Lowest level of a nonomino with repulsive walls

A B C D ·
E F G H I

In the union of these 9 unit squares, a particle has the energy ∫|∇ψ|² + ∮αψ², so that ∂ψ/∂n + αψ = 0 on the boundary. Here α = 3 on every wall. Bound the lowest eigenvalue λ, in the continuum. Which shared edges matter most to the lower bound?

Bounds are rounded outwards (lower ones down, upper ones up). Gaps and losses come from the printed bounds.

A constant ψ gives λ ≤ (3×14)/9 = 14/3. Along a straight run of squares, the energy per unit probability is at least the lowest level of an interval with the same length and end coefficients.

direction | runs | length | α at the ends | level ≥
along x | ABCD | 4 | 3, 3 | 0.4553
along x | EFGHI | 5 | 3, 3 | 0.3081
along y | AE, BF, CG, DH | 2 | 3, 3 | 1.4219
along y | I | 1 | 3, 3 | 3.9064

No square's two runs are cheaper than E's, so slicing gives λ ≥ 1.73.

From above, try a piecewise bilinear ψ with these corner values:

 1  4  5  4  1  ·
 3 11 14 11  3  0
 1  4  5  4  2  0

Summed over A to I, ∫|∇ψ|² = (328 + 412 + 412 + 328 + 328 + 412 + 412 + 282 + 40)/6 = 1477/3 and ∫ψ² = (970 + 2806 + 2806 + 970 + 970 + 2806 + 2806 + 1032 + 76)/36 = 7621/18. The integral of ψ² is 129 where α = 3. So λ ≤ 15828/7621 ≤ 2.077.

Hersch's method gives each shared edge its own number p, and adds p∫ψ² over that edge to the energy on one side and −p∫ψ² on the other, which changes nothing in total. Each square then separates into intervals with these Robin coefficients at their ends (α at walls), and λ is at least the lowest square's level. The table gives each interval's two coefficients and its ground state, with rounded constants and coordinates measured within the square, and adds up the exact levels, each rounded down.

square | x ends: ground state | y ends: ground state | level ≥
A | (3, −0.552): sin(0.656x + 0.22) | (0, 3): cos(1.19y) | 0.4303 + 1.4219 = 1.8522
B | (0.552, −0.029): cos(0.656x − 0.70) | (0, 3): cos(1.19y) | 0.4298 + 1.4219 = 1.8517
C | (0.029, 0.464): cos(0.658x − 0.044) | (−0.002, 3): sin(1.19(1−y) + 0.38) | 0.4331 + 1.4188 = 1.8519
D | (−0.464, 3): sin(0.780(1−x) + 0.25) | (−0.111, 3): sin(1.12(1−y) + 0.36) | 0.6079 + 1.2445 = 1.8524
E | (3, −0.552): sin(0.656x + 0.22) | (3, 0): cos(1.19(1−y)) | 0.4303 + 1.4219 = 1.8522
F | (0.552, −0.029): cos(0.656x − 0.70) | (3, 0): cos(1.19(1−y)) | 0.4298 + 1.4219 = 1.8517
G | (0.029, 0.456): cos(0.654x − 0.044) | (3, 0.002): sin(1.19y + 0.38) | 0.4271 + 1.4250 = 1.8521
H | (−0.456, 1.492): sin(0.513(1−x) + 0.33) | (3, 0.111): sin(1.26y + 0.40) | 0.2631 + 1.5895 = 1.8526
I | (−1.492, 3): sinh(1.43(1−x) + 0.52) | (3, 3): sin(1.98y + 0.58) | −2.0540 + 3.9064 = 1.8524

Hence λ ≥ 1.8517, set by B and F. Subdividing tightens this. Each row below uses the optimal p on its grid for the lower bound, and Rayleigh–Ritz with piecewise biquadratic functions for the upper one. Graded parts grow as 1:3:5:… from both ends.

parts per side | numbers p | functions | lower | upper | gap/upper | time
1 | 11 | 51 | 1.8520 | 1.8586 | 0.36% | 6 ms
2 equal | 58 | 173 | 1.8541 | 1.8562 | 0.11% | 10 ms
4 graded | 260 | 633 | 1.85530 | 1.85584 | 0.029% | 20 ms
8 graded | 1096 | 2417 | 1.85564 | 1.85579 | 0.0081% | 70 ms
16 graded | 4496 | 9441 | 1.855746 | 1.855781 | 0.0019% | 0.3 s

The undivided squares give 1.852 with optimal p. Here one edge at a time is held at p = 0, a plain Neumann cut, and the others are re-optimized.

edge | size of its best p | λ ≥ | loss
H–I | 1.49 | 1.760 | 0.092
A–B or E–F | 0.55 | 1.795 | 0.057
C–D | 0.46 | 1.804 | 0.048
G–H | 0.46 | 1.805 | 0.047
D–H | 0.11 | 1.849 | 0.003
F–G or B–C | 0.03 | 1.851 | 0.001
C–G | 0.002 | 1.852 | <0.001
A–E | 7×10⁻⁸ | 1.852 | <0.001
B–F | 8×10⁻⁶ | 1.852 | <0.001